Lower bounds from smaller clusters, for an exciton on a neutral donor with hole mass 1 and electron mass 8 in a plane

Four point charges move in a continuous plane, with H = Σ pᵢ²/2mᵢ + Σᵢ<ⱼ qᵢqⱼ/rᵢⱼ and ħ = 1. Particles 1 to 4 have charges +1, −1, −1, +1 and masses ∞, 8, 8, 1. E is the bottom of the spectrum, with identical particles symmetric in space. Labels such as 12 name groups of particles. Bound E by splitting H.

Bounds are rounded outwards (lower ones down, upper ones up). Gaps, and percentages of them, come from the printed numbers.

If H is split into pieces, E is at least the sum of their ground energies. An attraction −g/r with kinetic energy νk²/2, where the momentum k is conjugate to the separation, has the ground energy −2g²/ν. An isolated pair has ν = 1/mᵢ + 1/mⱼ:
attracting pairs | g | ν | energy alone
12, 13 | 1 | 0.125 | −16
24, 34 | 1 | 1.125 | −16/9

Drop the repulsions (14, 23) and divide each particle's kinetic energy equally among its attractions. Rounded down, the pairs get ν₁₂ = ν₁₃ = 0.0625; ν₂₄ = ν₃₄ = 0.5625, so E ≥ −2[2 × 1/0.0625 + 2 × 1/0.5625] ≥ −71.112. Better, particle 2 gives all to 12; 3 gives all to 13; 4 gives 0.5 to 24 and 0.5 to 34. Then ν₁₂ = ν₁₃ = 0.125; ν₂₄ = ν₃₄ = 0.5, and E ≥ −2[2 × 1/0.125 + 2 × 1/0.5] = −40.000.

Any combination Σcₙpₙ with cⱼ − cᵢ = 1 (and c₁ = 0) is conjugate to the separation of i and j. A semidefinite program picks
k₁₂ = p₂ + 0.002p₃ + 0.152p₄, ν₁₂ = 0.1237
k₁₃ = 0.002p₂ + p₃ + 0.152p₄, ν₁₃ = 0.1237
k₂₄ = −0.044p₂ + 0.008p₃ + 0.956p₄, ν₂₄ = 0.543
k₃₄ = 0.008p₂ − 0.044p₃ + 0.956p₄, ν₃₄ = 0.543
To three decimals, Σνk² is 0.125p₂² + 0.125p₃² + 0.998p₄², and twice the kinetic energy is 0.125p₂² + 0.125p₃² + p₄². Unrounded, the latter minus the former is positive semidefinite. So E ≥ −2[2 × 1/0.1237 + 2 × 1/0.543] ≥ −39.703.

A triple can also keep part of a repulsion. Each takes a positive part of the kinetic form, which fixes its three ν (rounded here, with their shares of the isolated values; the rest of each is spent in triples that lack that pair). Its energy is at least inf (hφ)/φ for its Hamiltonian h and any φ > 0 (Barta). Here log φ is a polynomial of 255 terms in compactified distances, and Bernstein expansions verify the infimum. With optimized shares:
123: potential −0.83/r₁₂ − 0.83/r₁₃ + 0.99/r₂₃, with ν₁₂ = 0.09906 (79%), ν₁₃ = 0.09906 (79%), ν₂₃ = 0.19206 (77%). Its pair 12 alone would have −13.91, and the triple is above −14.3308.
124 (and likewise 134): potential −0.17/r₁₂ − 0.86/r₂₄ + 0.5/r₁₄, with ν₁₂ = 0.02578 (21%), ν₂₄ = 0.49823 (44%), ν₁₄ = 0.37974 (38%). Its pair 24 alone would have −2.969, and the triple is above −3.0309.
234: potential −0.14/r₂₄ − 0.14/r₃₄ + 0.01/r₂₃, with ν₂₄ = 0.2108 (19%), ν₃₄ = 0.2108 (19%), ν₂₃ < 0.0001. Its pair 24 alone would have −0.1860, and the triple is above −0.6120.
So E ≥ −14.3308 − 2 × 3.0309 − 0.6120 ≥ −21.005.

From above, 200 correlated Gaussians give E ≤ −19.774, in ball arithmetic. Relative to that energy:
pieces | E ≥ | gap | seconds
pairs, equal shares | −71.112 | 260% | –
pairs, tuned shares | −40.000 | 102% | –
pairs, mixed momenta | −39.703 | 101% | 0.02
triples | −21.005 | 6.2% | 93
Thus −21.005 ≤ E ≤ −19.774, from the row for triples. Triples close 94% of the gap that pairs leave.

The rest is uncertified. The triples' own trial energies add up to −20.631, so up to about 30% of their gap comes from bounding them, and the rest from the splitting. With the repulsions dropped, the best triples would give about −39.0. In the Gaussian state the repulsion is 3.33 (14) and 9.56 (23), or 65% of the pairs' gap of 19.929. Each triple's mean in that state exceeds its bound. The last column is the loss, relative to |E|, of the best splitting without that triple and its copies.
triple | mean | excess, over all copies | loss without it
123 | −13.9729 | 0.3579 | 60%
124 (×2) | −2.6394 | 0.7830 | 20%
234 | −0.5227 | 0.0893 | under 0.5%

The relaxations' optimal ⟨1/r⟩, beside the Gaussian state's:
pairs | coupling | pairs' optimum | triples' optimum | Gaussians
12, 13 | −1 | 32.3 | 21 | 22.7
14 | +1 | dropped | 2.9 | 3.33
23 | +1 | dropped | 7.4 | 9.56
24, 34 | −1 | 7.37 | 4.3 | 3.47